Free energy of the spin-½ XY antiferromagnet in a field on the Lieb lattice with two types of bond at T = 2

The infinite Lieb lattice has sites A, B and C in each cell (x,y). With a bare letter meaning cell 0, the bonds of type 1 are the translates of A–B and A–B(−1,0); those of type 2 are the translates of A–C and A–C(0,−1). Each site has Pauli matrices X, Y, Z, and H is the sum of XᵢXⱼ + YᵢYⱼ over bonds of type 1, (1/2) XᵢXⱼ + (1/2) YᵢYⱼ over bonds of type 2 and −2 Zᵢ over sites. Bound f = −T ln tr e^(−H/T) per site.

Bounds are rounded outwards (lower ones down, upper ones up). Gaps and their scale Δ come from the printed numbers, and Δ is rounded up.

Cover the lattice with copies of a tile of N sites. The product of their Gibbs states gives Nf ≤ −T ln tr e^(−H_tile/T) + ⟨cut bonds⟩ (Gibbs–Bogoliubov). For a lower bound, put bonds related by H's symmetries in one class, and divide each coupling in the tile by the share of its class that the tiles keep. H is then the mean of that tiling's symmetric images, and as f is concave in H, Nf is at least the scaled tile's free energy.

The tile 1 = A, 2 = B, 3 = C has these levels, with Sᶻ = ΣZᵢ/2.
Sᶻ = ±1/2: on ↑↑↓, ↑↓↑, ↓↑↑, [0, 0, 1; 0, 0, 2; 1, 2, 0] gives −√5, 0, √5
Sᶻ = ±3/2: 0
These are without the field, which adds −4 Sᶻ.
The trace is e^(3) + e^(2.12) + e^(1) + e^(0.12) + e^(−0.12) + … ≈ 33.67, and the cut bonds average zero, so f ≤ −2.3444. Scaling 1–2, 1–3 by 2 makes the trace e^(3.236) + e^(3) + e^(1.24) + e^(1) + e^(−1) + … ≈ 52.43, so f ≥ −2.6397.

These are the bounds from the tiles found to keep the most squared coupling, with times that leave out that search.
N | bonds kept | f ≥ | f ≤ | time
3 | 2 of 4 | −2.6397 | −2.3444 | 0.02 s
6 | 5 of 8 | −2.5351 | −2.3838 | 0.02 s
9 | 8 of 12 | −2.5135 | −2.3968 | 0.08 s
12 | 11 of 16 | −2.5043 | −2.4033 | 4 s

Now order the sites by y, then x, then letter. Give each a shield, a few earlier sites, and let h be its bonds to earlier sites plus its field. By strong subadditivity, f is at least the mean over sites of ⟨h⟩ − T[S(site and shield) − S(shield)]. Each term alone is at least −T ln λmax(R), where R is e^(−h/T) traced over the site.
A has the earlier neighbours B(−1,0), C(0,−1), and R has eigenvalues 3.232, 3.651, 4.140, 4.559. Its shield then grows by C(1,−1), C(2,−1), C(−1,0).
B has the earlier neighbour A, and R has eigenvalues 3.528, 3.914. Its shield then grows by C(1,−1), C(2,−1), C(3,−1), C(4,−1).
C has the earlier neighbour A, and R has eigenvalues 3.189, 3.283. Its shield then grows by C(−1,0), C(−2,0), B, C(1,−1).
So −(2/3) ln(4.559 × 3.914 × 3.283) gives f ≥ −2.72. The Markov entropy decomposition instead minimizes that mean over density matrices that agree wherever their images under H's symmetries overlap, with shields grown to k sites. Its gap to the best tiling's f ≤ −2.4033 is given relative to Δ = 1.08, the most that the best lower bound lets f lie below −T ln 2.
k | unknown averages | f ≥ | gap/Δ | time
1 | 13 | −2.4818 | 7.3% | 0.1 s
2 | 25 | −2.4648 | 5.7% | 0.1 s
3 | 87 | −2.4583 | 5.1% | 0.2 s
4 | 243 | −2.4565 | 4.9% | 0.7 s
5 | 1033 | −2.4563 | 4.9% | 8 s

These are some uncertified averages in the density matrices that attain those bounds, with a dash where none of them holds the sites.
average | k = 1 | k = 2 | k = 5
⟨XX⟩ on A, B | −0.285 | −0.284 | −0.273
⟨XX⟩ on A, C | −0.193 | −0.148 | −0.127
⟨Z⟩ on A | 0.561 | 0.563 | 0.572
⟨Z⟩ on B | 0.594 | 0.605 | 0.607
⟨Z⟩ on C | 0.706 | 0.721 | 0.722
⟨XX⟩ on B(−1,0), C(0,−1) | 0.281 | 0.125 | 0.055
⟨XX⟩ on A, C(1,−1) | – | −0.199 | −0.025
⟨XX⟩ on C, C(−1,0) | – | 0.051 | 0.011

For comparison, the high-temperature series −T ln 2 − (17/6)T⁻¹ + (739/144)T⁻³ is no bound. It is set beside the bounds on f here.
T | k = 4 ≥ | tiles ≤ | series
8 | −5.891 | −5.870 | −5.889
4 | −3.419 | −3.382 | −3.401
2 | −2.457 | −2.403 | −2.161
1 | −2.175 | −2.109 | 1.605
1/2 | −2.102 | −2.033 | 35.042